Band minimum with Rashba spin–orbit coupling and a Zeeman term, in a rectangular lattice with plane group p2mg

A spin-½ particle in the infinite plane has H = p² + 0.6 p₁σy − 0.6 p₂σx + 0.05 σz + V, where p₁ and p₂ are the components of −i∇ along ∇x and across it (on the side of ∇y), and

V = 2 C₁ − 1.5 C₂
C₁ = cos y
C₂ = sin x sin 2y

The coordinates are the phases bᵢ·r of the cell's reciprocal basis, so ∇² = ∂x² + 2∂y², with energies in units of ħ²b₁²/2m. Reciprocal vectors G = (h, j) have integer entries, and |G|² = h² + 2j². Bound its least energy E₁ over all Bloch vectors.

Bounds are rounded outwards (lower ones down, upper ones up), and squared distances are rounded up. Percentages come from the printed numbers.

Term by term V ≥ −(2×1 + 1.5×1) = −3.5, and subdividing the cell proves V ≥ v = −3.05. First bound E₀, the least energy of p² + V, whose eigenfunction is positive and so fully symmetric.

function | t = p² | mean square
f₁ = 1 | 0 | 1
f₂ = cos y | 2 | 1/2
f₃ = sin x sin y | 3 | 1/4
f₄ = cos 2y | 8 | 1/2
f₅ = sin x sin 2y | 9 | 1/4
f₆ = sin x sin 3y | 19 | 1/4

C₁f₁ = f₂
C₂f₁ = f₅
Vf₁ = 2 f₂ − 1.5 f₅
C₁f₂ = (1/2) f₁ + (1/2) f₄
C₂f₂ = (1/2) f₃ + (1/2) f₆
Vf₂ = f₁ − 0.75 f₃ + f₄ − 0.75 f₆

Orthogonal to f₁ and f₂, p² + V ≥ t + v ≥ 3 − 3.05 = −0.05. So E = −0.915 is a lower bound if the Schur complement of p² + V − E on f₁ and f₂ is nonnegative. Each other function lowers that by at most the product of its couplings over t + v − E, which leaves [[a, b], [b, c]], with
a = 0.915 − 0.5625/6.865 ≥ 0.833
c = 1.4575 − 0.140625/0.865 − 0.5/5.865 − 0.140625/16.865 ≥ 1.2013
b = 1
As a > 0 and ac ≥ b², E₀ ≥ −0.915. From above, f₁ + u f₂ has energy (2 u + u²)/(1 + 0.5 u²), and u = −0.73 gives E₀ ≤ −0.732. More functions give −0.8346 ≤ E₀ ≤ −0.8345.

Without V the least energy is min [p² − √(0.36 p² + 0.0025)] = −349/3600, so E₁ ≥ −3.147. Multiplying the minimizing spinor plane wave by that eigenfunction gives E₁ ≤ E₀ − 349/3600 ≤ −0.931. Completing squares, H = (p₁ + 0.3σy)² + (p₂ − 0.3σx)² − 0.18 + 0.05σz + V. A gauge field, even a matrix one, can't bring the kinetic energy below that of the spinor's modulus, so this diamagnetic inequality gives E₁ ≥ E₀ − 0.18 − 0.05 ≥ −1.065. Or give a share s of p² to the spin terms and the rest to V, and add the two parts' least energies. These rows include the best of s = 0.1, 0.2, …, 0.9:

s | spin part ≥ | lattice part ≥ | E₁ ≥
0.1 | −0.901 | −0.894 | −1.795
0.3 | −0.303 | −1.036 | −1.339
0.5 | −0.184 | −1.227 | −1.411

V's symmetries, with the spin turned to match and time reversed for each reflection, leave 1/4 of the zone, a quadrilateral with corners Γ = (0, 0), X = (1/2, 0), Y = (0, 1/2) and S = (1/2, 1/2). Keep 214 spinor waves, and use H ≥ p² − 0.6 |p| − 3.1 on the rest, with |p| ≥ |G| − max |k|, in a Schur complement at energy 0.8, to get a lower matrix. Cut the domain into cells, and let μ be the lower matrix's least eigenvalue at k, which is at most the lowest band there. For any point c, μ − |k − c|² is concave in k, so its least value at the corners bounds the whole cell. With rounded entries, eight triangles give E₁ ≥ −1.024:

corners | μ there | c | squared distance to c | least difference
Γ, (0, 1/4), (1/4, 1/4) | −0.953, −0.952, −0.984 | (0.15, 0.15) | 0.068, 0.043, 0.030 | −1.021
Γ, (1/4, 0), (1/8, 1/8) | −0.953, −0.993, −0.974 | (0.2, 0.03) | 0.042, 0.005, 0.024 | −0.998
(0, 1/4), Y, (1/4, 1/4) | −0.952, −0.937, −0.984 | (0.16, 0.34) | 0.042, 0.077, 0.025 | −1.014
(1/8, 1/8), (1/4, 0), (1/4, 1/4) | −0.974, −0.993, −0.984 | (0.25, 0.12) | 0.016, 0.029, 0.034 | −1.022
(1/4, 0), X, (1/4, 1/4) | −0.993, −0.946, −0.984 | (0.28, 0.12) | 0.030, 0.078, 0.035 | −1.024
(1/4, 1/4), Y, S | −0.984, −0.937, −0.921 | (0.23, 0.38) | 0.035, 0.082, 0.102 | −1.023
(1/4, 1/4), X, (1/2, 1/4) | −0.984, −0.946, −0.934 | (0.35, 0.15) | 0.030, 0.068, 0.043 | −1.014
(1/4, 1/4), (1/2, 1/4), S | −0.984, −0.934, −0.921 | (0.33, 0.33) | 0.020, 0.042, 0.087 | −1.008

Ritz's value at about (0.273, 0), found by the bisection below, gives E₁ ≤ −0.992707. The slack is the distance to the best upper bound, as a share of E₀ − E₁ ≈ 0.158. Now bisect the worst cell repeatedly, each half keeping its parent's bound if that is better. Here the corner values and distances aren't rounded.

method | E₁ ≥ | slack | time
diamagnetic | −1.065 | 46% | –
sharing, s = 0.3 | −1.339 | 219% | –
two triangles | −1.125 | 84% | 0.1 s
eight triangles | −1.021 | 18% | 0.5 s
30 triangles | −0.9952 | 1.6% | 1.7 s
120 triangles | −0.992716 | 0.0057% | 7.4 s

So −0.992716 ≤ E₁ ≤ −0.992707. At Γ the band is at least −0.953, so the minimum isn't there. The spin terms gain between 1.63 and 1.64 times what they do without V. At other couplings:

spin–orbit terms times | E₀ − E₁ | without V | a near-best k
0.5 | [0.066, 0.067] | 0.050 | (0, 0)
1 | [0.158, 0.159] | 0.097 | (0.27, 0)
1.5 | [0.333, 0.335] | 0.206 | (0.39, 0.45)